Densest packings on the square lattice that avoid given separations

The infinite square lattice consists of the integer points (x, y), with metric R² = x² + y². Each site has an occupation n = 0 or 1. Pairs fall into symmetry classes, and no two particles may form a pair of an excluded class.

class | R² | example | pairs per site
2 | 2 | (0,0) to (1,1) | 2
3 | 4 | (0,0) to (2,0) | 2
4 | 5 | (0,0) to (2,1) | 4
5 | 8 | (0,0) to (2,2) | 2
8 | 13 | (0,0) to (3,2) | 4

Bound the greatest density θ of this hard-core gas, over all configurations, when the excluded classes are {2, 4}, {2, 3, 4} or {2, 3, 4, 5, 8}.

An inequality that holds in every state of a small cluster can be averaged over all the cluster's symmetry images. That makes it a linear constraint on θ = ⟨n⟩ in any configuration, periodic or not. Below, a, b, c, … are the values on a cluster's sites, in order, and brackets give the classes of their pairs.

Excluding {2, 4}.
On the pair a (0,0), b (1,1) [excluded], ⟨(1−a)(1−b)⟩ = 1 − 2θ ≥ 0. Hence θ ≤ 1/2.
On the triangle a (0,0), b (2,1), c (1,2) [all pairs excluded], only one particle fits, so 1 − 3θ ≥ 0. Hence θ ≤ 1/3.
With particles only where y ≡ 0 mod 3 (3-site cell), θ = 1/3 is attained.

Excluding {2, 3, 4}.
On a (0,−1), b (1,−1), c (−1,0), d (0,0), e (1,0), f (2,0), g (−1,1), k (0,1), l (1,1), m (0,2), add these lines, whose means follow the arrows:
  −(e + k) − 4(a + b + c + g + l) → −22θ
  4(ab + cg) + be + el + gk + kl − 3(de + dk + ef + km) → 0, in a further class 1, with R² = 1
  4bg − 4fm → 0, in a further class 5, with R² = 8
Over 31 allowed states the least sum is −4, so 2 − 11θ ≥ 0. Hence θ ≤ 2/11.
With particles only where 3x − y ≡ 0, 3 mod 11 (11-site cell), θ = 2/11 is attained.

Excluding {2, 3, 4, 5, 8}.
On a (0,0), b (1,0), c (2,0), d (0,1), e (1,1), f (2,1), g (0,2), k (1,2), l (2,2), add:
  2e − (a + b + c + d + f + g + k + l) → −6θ
  ab + ad + bc + cf + dg + fl + gk + kl − 2(be + de + ef + ek) → 0, in class 1
Over 22 allowed states the least sum is −1, so 1 − 6θ ≥ 0. Hence θ ≤ 1/6.
With particles only where 4x + 3y ≡ 0, 3 mod 12 (12-site cell), θ = 1/6 is attained.

excluded classes | sites in the largest cluster that the bound uses | upper bound | packing's density | gap relative to that density
{2, 4} | 3 | 1/3 | 1/3 | 0
{2, 3, 4} | 10 | 2/11 | 2/11 | 0
{2, 3, 4, 5, 8} | 9 | 1/6 | 1/6 | 0